Classical Heisenberg spins on the fcc lattice, with J₁, J₂ and J₅

The infinite fcc lattice consists of the integer points (x, y, z) with x + y + z even, with metric R² = x² + y² + z². Each site has a classical unit vector S in three dimensions, and H = Σ J Sᵢ·Sⱼ, counting each pair once, with couplings labelled by symmetry class.

class | R² | example | pairs per site
1 | 2 | (0,0,0) to (1,1,0) | 6
2 | 4 | (0,0,0) to (2,0,0) | 3
5 | 10 | (0,0,0) to (3,1,0) | 12

Bound the ground-state energy per site, E₀, for (J₁, J₂, J₅) = (12, 6, 1), (4, −3, 1), (−1, −1, 1) and (10, 1, −3).

Decimal bounds are rounded outwards (lower ones down, upper ones up). Gaps come from the printed bounds.

The Luttinger–Tisza method relaxes |S| = 1 on every site to ⟨|S|²⟩ = 1 on average. The energy is then a quadratic form in Fourier modes, so E₀ ≥ min λ(k), where λ is Λ = ½ Σ J e^(ik·r), summed over the separations r. Here k·r = ux + vy + wz.
Λ = 2J₁(cos u cos v + cos u cos w + cos v cos w) + J₂(cos 2u + cos 2v + cos 2w) + 2J₅(cos 3u cos v + cos 3u cos w + cos u cos 3v + cos u cos 3w + cos 3v cos w + cos v cos 3w)

Symmetric points of the zone give:
k₁ = (0°, 0°, 0°): 6J₁ + 3J₂ + 12J₅
k₂ = (180°, 0°, 0°): 3J₂ − 2J₁ − 4J₅
k₃ = (180°, 90°, 0°): J₂ − 2J₁ − 4J₅
k₄ = (90°, 90°, 90°): −3J₂

For (12, 6, 1), in terms of each class's mean C = ⟨Sᵢ·Sⱼ⟩, the energy per site is E = 72C₁ + 18C₂ + 12C₅ ≥ −102. A squared sum of the spins a, b, c, … of a cluster is never negative, and averaging it over the cluster's symmetry images constrains these means. Brackets give the classes of its pairs. Elaborate squares can do better than simple ones, but are listed only where they match the best bound from λ.
On the regular tetrahedron a (0,0,0), b (1,1,0), c (1,0,1), d (0,1,1) [all pairs in class 1], ⟨|a + b + c + d|²⟩ = 4 + 12C₁, so L₁ = 1 + 3C₁ ≥ 0.
On the regular octahedron a (1,0,−1), b (1,−1,0), c (0,0,0), d (2,0,0), e (1,1,0), f (1,0,1) [ab, ac, ad, ae, bc, bd, bf, ce, cf, de, df, ef in class 1; af, be, cd in 2], ⟨|a + b + c + d + e + f|²⟩ = 6 + 24C₁ + 6C₂, so L₂ = 1 + 4C₁ + C₂ ≥ 0.
On a (1,0,−1), b (0,0,0), c (2,0,0), d (1,1,0), e (1,3,0), f (1,0,1) [ab, ac, ad, bd, bf, cd, cf, df in 1; af, bc, de in 2; ae, be, ce, ef in 5], ⟨|a + b + c + d + e + f|²⟩ = 6 + 16C₁ + 6C₂ + 8C₅, so L₃ = 3 + 8C₁ + 3C₂ + 4C₅ ≥ 0. So E + 22 = 4L₁ + 9L₂ + 3L₃ ≥ 0.
In floating point, λ = 102, −10, −22, −18 at the symmetric points. The least found is −22, at k₃.
Coplanar spins at azimuth k·r on the site at r, with k = (180°, 90°, 0°), all at polar angle 90° (as whenever none is given), have C = (−1/3, 1/3, −1/3) and E = −22. So E₀ = −22. Relative to the size of the upper bound, the gaps were 364% (bonds) and 0 (squares). The lower bound used only ⟨|S|²⟩ = 1, so it holds for every mode. The uniform mode has eigenvalue 102, so at magnetization M, E ≥ −22 + 124M², and a field h ≥ 248, which adds −hM, saturates the spins.

For (4, −3, 1), E = 24C₁ − 9C₂ + 12C₅ ≥ −45.
On the tetrahedron a (0,0,0), b (3,1,0), c (3,0,1), d (0,1,1) [ad, bc in 1; ab, ac, bd, cd in 5], ⟨|a + b + c + d|²⟩ = 4 + 4C₁ + 8C₅, so L₄ = 1 + C₁ + 2C₅ ≥ 0. So E + 21 = 6L₁ + 6L₄ + 9(1 − C₂) ≥ 0.
Here λ = 27, −21, −15, 9 at the symmetric points. The least found is −21, at k₂.
Collinear spins with k = (180°, 0°, 0°) have C = (−1/3, 1, −1/3) and E = −21. So E₀ = −21. The gaps were 114% (bonds) and 0 (squares).

For (−1, −1, 1), E = −6C₁ − 3C₂ + 12C₅ ≥ −21.
On the sites of L₃, ⟨|a + b + c − 2d + 2e + f|²⟩ = 12 − 8C₁ − 4C₂ + 16C₅, so L₅ = 3 − 2C₁ − C₂ + 4C₅ ≥ 0. So E + 9 = 3L₅ ≥ 0.
Here λ = 3, −5, −3, 3 at the symmetric points. The least found is −9, at k = (45°, 45°, 45°).
Coplanar spins with k = (45°, 45°, 45°) have C = (1/2, 0, −1/2) and E = −9. So E₀ = −9. The gaps were 133% (bonds) and 0 (squares).

For (10, 1, −3), E = 60C₁ + 3C₂ − 36C₅ ≥ −99.
On the tetrahedron a (−2,0,0), b (0,0,0), c (1,1,0), d (1,0,1) [bc, bd, cd in 1; ab in 2; ac, ad in 5], ⟨|b + c + d − a|²⟩ = 4 + 6C₁ − 2C₂ − 4C₅, so L₆ = 2 + 3C₁ − C₂ − 2C₅ ≥ 0.
On the sites of L₃, ⟨|a + b + c + d − e + f|²⟩ = 6 + 16C₁ + 2C₂ − 8C₅, so L₇ = 3 + 8C₁ + C₂ − 4C₅ ≥ 0.
On the sites of L₄, ⟨|a − b − c + d|²⟩ = 4 + 4C₁ − 8C₅, so L₈ = 1 + C₁ − 2C₅ ≥ 0. So E + 27 = 3L₆ + 6L₇ + 3L₈ ≥ 0.
Here λ = 27, −5, −7, −3 at the symmetric points. A numerical search suggests the line k = (q, 0, 0). Along it, with t = cos q, λ = −48t³ + 2t² + 64t + 9, which is least at t = −0.6529. The least found is −18.5738, at k = (130.8°, 0°, 0°). A grid of N steps along each reciprocal period misses at most B(2π/N)²/8, where B sums bounds on Λ's second derivatives in those phases. With B = 369, the grids N = 8, 64, 8192 (refined only where needed, in interval arithmetic) have the least λ = −18.2843, −18.5412, −18.5738, and so prove E₀ ≥ −46.8, −18.99, −18.5739, in 0.5 s.
Coplanar spins with k = (130.8°, 0°, 0°) have C = (−0.102280, 0.617972, 0.396969) and E ≤ −18.5737. So −18.5739 ≤ E₀ ≤ −18.5737. The gaps were 433% (bonds), 45% (squares) and 0.0011% (Luttinger–Tisza, all from the grid and rounding).